Band bottom of a rectangular array of dots and antidots with plane group pg

A particle in the infinite continuum has H = −∇²/(4π²) + V. The cell is spanned by perpendicular vectors of lengths 1 and 1.5. With centres in fractional coordinates, V = −12 in discs of radius 0.11 centred at (0.2, 1/4) and (0.8, 3/4); V = 12 in discs of radius 0.16 centred at (0.35, 0.65) and (0.65, 0.15); and V = 0 elsewhere. Bound its least energy E₀.

Bounds are rounded outwards (lower ones down, upper ones up), and each term in a sum's upper bound is rounded up. Percentage widths come from the printed numbers.

The discs fill f = 2×π×0.11²/1.5 ≈ 0.05068 and 2×π×0.16²/1.5 ≈ 0.10723 of the cell. So ⟨V⟩ ≈ 0.6786, its variance is σ² ≈ 22.28, and −12 ≤ E₀ ≤ 0.68. Wave vectors are listed in the reciprocal basis, so exp(2πi G·r) is periodic for integers G = (h, j), and |G|² = h² + (4/9)j². The ground state is periodic, and every wave but the constant has kinetic energy t = |G|² ≥ 4/9. Temple's bound fails, since 4/9 − 12 doesn't exceed ⟨V⟩. Capping all those t at 4/9 lowers H to 4/9 + V minus 4/9 times the projector on the constant. So E is a lower bound if 4/9 + V − E is positive, with harmonic mean at least 4/9. At E = −11.58 that mean is 1/(0.05068/(4/9 − 0.42) + 0.10723/(4/9 + 23.58) + 0.84209/(4/9 + 11.58)) ≈ 0.466.

The Fourier coefficients are V(G) = Σ V f F S, where F = 2J₁(x)/x at x = 2π|G| × radius, and S is the mean of exp(−2πi G·r) over the centres. Let w sum |V(G)|² over a set of equivalent G, so that by Parseval the w total σ². Among the first shells, it vanishes for (0, 1) and (0, 3). Off the constant, H ≥ t − 12, so by the Schur complement any E below −104/9 with Σ w/(t − 12 − E) ≤ ⟨V⟩ − E is a lower bound. Try E = −11.7, with F and w calculated from unrounded values:

G | count | t | x | F | S | w | w/(t − 0.3) ≤
(1, 0) | 2 | 1 | 0.69, 1.01 | 0.941, 0.879 | 0.309, −0.588 | 1.417 | 2.025
(1, 1) | 4 | 13/9 | 0.83, 1.21 | 0.916, 0.828 | −0.951, 0.655 + 0.476i | 7.055 | 6.165
(0, 2) | 2 | 16/9 | 0.92, 1.34 | 0.898, 0.792 | −1, −0.309 − 0.951i | 1.984 | 1.343
(1, 2) | 4 | 25/9 | 1.15, 1.68 | 0.843, 0.688 | −0.309, 0.182 + 0.559i | 1.387 | 0.560
(2, 0) | 2 | 4 | 1.38, 2.01 | 0.779, 0.573 | −0.809, −0.309 | 0.0485 | 0.014
(2, 1) | 4 | 40/9 | 1.46, 2.12 | 0.757, 0.534 | −0.588, −0.769 − 0.559i | 0.858 | 0.208

The remaining 9.531, or 43% of σ², has t ≥ 5 and adds at most 2.028. The total, 12.343, is under ⟨V⟩ − E ≥ 12.378, so E₀ ≥ −11.7, which is worse than −11.58.

Now keep all waves below t = Λ, and write [g] for a function's matrix in them. Schur's bound subtracts ([V²] − [V]²)/(Λ − 12 − E) from [V]. Capping the kinetic energy at Λ replaces [V] by [1/(Λ + V − E)]⁻¹ − Λ + E, since a positive g is at least [1/g]⁻¹. Either way, E is a lower bound if t plus that matrix has no eigenvalue below E.

waves | Λ | Ritz (upper) | Schur | capped | width/(⟨V⟩ − E₀) | time
1 | 4/9 | 0.68 | −13.17 | −11.58 | 175% | 5 ms
9 | 16/9 | −1.56 | −13.15 | −10.44 | 127% | 8 ms
27 | 52/9 | −3.83 | −11.29 | −8.21 | 62% | 13 ms
65 | 136/9 | −5.71 | −7.70 | −6.79 | 15% | 22 ms
199 | 388/9 | −6.29 | −6.47 | −6.44 | 2.1% | 0.2 s
599 | 128 | −6.332 | −6.363 | −6.362 | 0.43% | 2.6 s

So −6.362 ≤ E₀ ≤ −6.332. The table's percentages take ⟨V⟩ − E₀ as 7.0106. From 65 waves on, the width falls about as Λ^−1.7. The Ritz state has kinetic energy 3.6, and 82% and 0.00071% of its weight in the two sets of discs, which fill 5.1% and 11%.

Second-order perturbation theory has Σw/t ≈ 1.417 + 4.884 + 1.116 + 0.499 + 0.012 + 0.193, plus at most 1.907. Its energy, in [−9.35, −7.44], is provably too low.

At other strengths:

V scaled by | ⟨V⟩ | capped, one wave | E₀ from 199 waves
−1 | −0.68 | −11.61 | [−8.674, −8.611]
0.25 | 0.17 | −2.59 | [−0.356, −0.347]
1 | 0.68 | −11.58 | [−6.44, −6.29]
4 | 2.71 | −47.58 | [−40.32, −39.54]